Choosing moments to bound the energy of a nine-site piece of the triangular lattice in the extended Hubbard model

The sites, with one orbital each, lie on a triangular grid:

 1       2       3
   4   5   6   7   8
         9

The 11 nearest-neighbour bonds are 4–5–6–7–8, 1–4, 2–5, 2–6, 3–7, 3–8, 5–9 and 6–9. The Hamiltonian is H = −t Σ hᵢⱼ + U Σ nᵢ↑nᵢ↓ + V Σ (nᵢ − 1)(nⱼ − 1), where hᵢⱼ = Σσ (c†ᵢσ cⱼσ + h.c.) hops along a bond. Here t = 1, U = 12 and V = 3 on the bonds, so energies are in units of t.

E₀ is the lowest energy of this finite lattice model with seven electrons. Which of nine families of constraints raise a lower bound on it most cheaply?

Bounds are rounded outwards (lower ones down, upper ones up), and in the table of candidates, shares between 1.5% and 2% are rounded down. Unless stated otherwise, gaps and percentages come from the printed numbers.

The one-electron levels are −2.871, −1.975, −1.054, 0, 0.351, 0.825, 1, 1.824 and 1.901, so seven free electrons leave an open shell, with one in the orbital at 0, at a total of −11.80. With the interaction, the best determinant found gives E₀ ≤ −4.862, and a Lanczos vector of spin 1/2 over 10,584 determinants gives E₀ ≤ −6.683. Their difference, 1.821, serves as the correlation energy.

A ground state chosen with total Sᶻ = ½ makes the matrix ⟨A†B⟩ positive semidefinite for A, B in any list of operators, and has ⟨A†(Σnᵢ − 7)⟩ = ⟨A†(Sᶻ − ½)⟩ = 0, so the least ⟨H⟩ under these conditions is a lower bound. The first list has 1, cᵢσ, nᵢ, nᵢ↑nᵢ↓, cᵢ↑cᵢ↓, the spins Sᵢ and their adjoints. Averaging over the four permutations of the sites that preserve H leaves 314 unknown moments, and the bound is −13.772. No state has the optimal moments found. They make site 4 empty, single and double with probabilities p₀ = 0.164, p₁ = 0.836 and p₂ = 0.000, for which Cauchy–Schwarz limits √(⟨h₁₄⟩² + ⟨h₄₅⟩²) to √(8p₁)(√p₀ + √p₂) = 1.05, yet they have √(1.570² + 1.009²) = 1.87.

At site 7 the equations of motion are
  [c₇↑, H] = −c₃↑ − c₆↑ − c₈↑ + 12n₇↓c₇↑ + φc₇↑,
  [n₇↓c₇↑, H] = 12n₇↓c₇↑ + φn₇↓c₇↑ − (n₇↓c₃↑ − S⁻₇c₃↓ + c†₃↓c₇↑c₇↓) − (n₇↓c₆↑ − S⁻₇c₆↓ + c†₆↓c₇↑c₇↓) − (n₇↓c₈↑ − S⁻₇c₈↓ + c†₈↓c₇↑c₇↓),
where φ = 3(n₃ − 1) + 3(n₆ − 1) + 3(n₈ − 1) is the potential of the other sites.
They suggest some of these nine candidates, each taken together with adjoints, spin-rotated images and i ↔ j:
- Hubbard operators: nᵢ↓cᵢ↑ on the 9 sites
- bond hops: c†ᵢσ cⱼσ′ on the 11 bonds
- spin-dressed electrons: Sᶻᵢcⱼ↑ + S⁻ᵢcⱼ↓ on the 11 bonds
- charge-dressed electrons: nᵢcⱼ↑ on the 11 bonds
- electron triples: cᵢ↑cᵢ↓cⱼ↑ on the 11 bonds
- spin-dressed Hubbard operators: Sᶻᵢ(nⱼ↓ − ½)cⱼ↑ + S⁻ᵢ(nⱼ↑ − ½)cⱼ↓ on the 11 bonds
- distant spin dressings: Sᶻᵢcₖ↑ + S⁻ᵢcₖ↓ on the 10 pairs i, k two bonds apart
- two-site density matrices: ρ ⪰ 0 on the 11 bonds
- three-site density matrices: ρ ⪰ 0 on the 14 connected triples

Each round tries every candidate left. The table gives the share of the remaining gap that it closes, and in brackets the moments that it adds. Of those that close at least 2% and a third of the round's largest share, the best per added moment is kept. A row ends when its family is kept, and too large means over 3500 moments. We stop after six rounds. Figures for sets whose bounds aren't printed use unrounded values.

candidate | round 1 | round 2 | round 3 | round 4 | round 5 | round 6
Hubbard operators | 48% (134) | 44% (88)
bond hops | 74% (633) | 60% (603) | 41% (603) | 21% (539) | 8% (461) | 4% (383)
spin-dressed electrons | <0.1% (440) | 12% (394) | 17% (549) | 49% (820)
charge-dressed electrons | 32% (413) | 15% (367) | 40% (513)
electron triples | 1% (321) | 0.2% (289) | <0.1% (289) | 4% (237) | 1% (237) | 1% (128)
spin-dressed Hubbard operators | <0.1% (485) | 4% (439) | 10% (549) | 18% (936) | 26% (1072) | too large
distant spin dressings | <0.1% (366) | 1.5% (366) | 10% (464) | 20% (803) | 12% (1050) | too large
two-site density matrices | 53% (46)
three-site density matrices | 78% (1529) | 53% (1483) | 58% (1443) | 58% (1238) | 55% (981)

round | added | moments | largest block | seconds for the kept set | E₀ ≥ | gap/correlation energy
1 | two-site density matrices | 360 | 20 | 0.1 | −10.026 | 184%
2 | Hubbard operators | 448 | 20 | 0.2 | −8.543 | 102%
3 | charge-dressed electrons | 961 | 29 | 0.7 | −7.796 | 61%
4 | spin-dressed electrons | 1781 | 44 | 3.0 | −7.255 | 31%
5 | three-site density matrices | 2762 | 44 | 12 | −6.941 | 14%
6 | bond hops | 3145 | 50 | 16 | −6.930 | 14%

The spin-dressed electrons work together with the two-site density matrices: they raise the bound by 0.002 in round 1, but by 0.390 in round 2. Once the two-site density matrices are in, the gain from charge-dressed electrons falls from 2.256 to 0.513. Leaving one family out of the final set multiplies its gap by 1.00 (two-site density matrices), 2.0 (Hubbard operators), 1.63 (charge-dressed electrons), 1.67 (spin-dressed electrons), 2.1 (three-site density matrices) and 1.04 (bond hops).

Here are some uncertified moments of the optima found, beside the symmetry-averaged trial state's. Some spin correlations are left out.

moment | round 1 | round 2 | round 6 | trial state
⟨n₁⟩ | 0.672 | 0.828 | 0.883 | 0.926
⟨n₂⟩ | 0.793 | 0.768 | 0.832 | 0.850
⟨n₃⟩ | 0.686 | 0.714 | 0.683 | 0.649
⟨n₄⟩ | 0.781 | 0.827 | 0.846 | 0.893
⟨n₅⟩ | 0.872 | 0.783 | 0.702 | 0.652
⟨n₁↑n₁↓⟩ | 0.007 | 0.011 | 0.011 | 0.013
⟨n₂↑n₂↓⟩ | 0.005 | 0.015 | 0.015 | 0.015
⟨n₃↑n₃↓⟩ | 0.019 | 0.021 | 0.017 | 0.017
⟨n₄↑n₄↓⟩ | 0.027 | 0.037 | 0.031 | 0.035
⟨n₅↑n₅↓⟩ | 0.048 | 0.069 | 0.038 | 0.030
⟨h₁₄⟩ | 0.998 | 0.961 | 0.864 | 0.886
⟨h₂₅⟩ | 0.865 | 0.773 | 0.670 | 0.644
⟨h₂₆⟩ | 0.867 | 0.847 | 0.682 | 0.684
⟨h₃₇⟩ | 1.046 | 0.942 | 0.957 | 1.031
⟨h₃₈⟩ | 1.070 | 1.084 | 1.023 | 1.047
⟨S₁·S₄⟩ | – | – | −0.470 | −0.571
⟨S₂·S₅⟩ | – | – | −0.118 | −0.096
⟨S₂·S₆⟩ | – | – | −0.213 | −0.234
⟨S₃·S₇⟩ | – | – | −0.208 | −0.239

The mean occupations per one-electron orbital, each rounded on its own, are:

level | round 1 | round 2 | round 6 | trial state
−2.871 | 1.986 | 1.861 | 1.717 | 1.693
−1.975 | 1.918 | 1.750 | 1.682 | 1.692
−1.054 | 1.526 | 1.464 | 1.420 | 1.470
0.000 | 0.916 | 0.943 | 0.951 | 1.000
0.351 | 0.397 | 0.560 | 0.436 | 0.313
0.825 | 0.065 | 0.155 | 0.295 | 0.338
1.000 | 0.151 | 0.172 | 0.172 | 0.126
1.824 | 0.020 | 0.052 | 0.144 | 0.159
1.901 | 0.021 | 0.043 | 0.183 | 0.208

With the multipliers checked in interval arithmetic, the families kept give −6.930 ≤ E₀ ≤ −6.683. For other values of V, here is the bracket with the first list and Hubbard operators, and the share of it that one more family closes. Families that would need 1800 moments or more in the original model are left out.

V | 0 | 1.5 | 6 | 12
E₀ ≤ | −6.393 | −6.462 | −10.635 | −39.037
E₀ ≥ | −7.517 | −8.832 | −15.748 | −44.558
bond hops | 18% | 52% | 73% | 36%
spin-dressed electrons | 74% | 38% | 5% | 6%
charge-dressed electrons | 39% | 58% | 63% | 97%
electron triples | 0% | 40% | 7% | 30%
spin-dressed Hubbard operators | 45% | 22% | 1% | 3%
distant spin dressings | 49% | 20% | 1% | 0.5%
two-site density matrices | 40% | 54% | 26% | 44%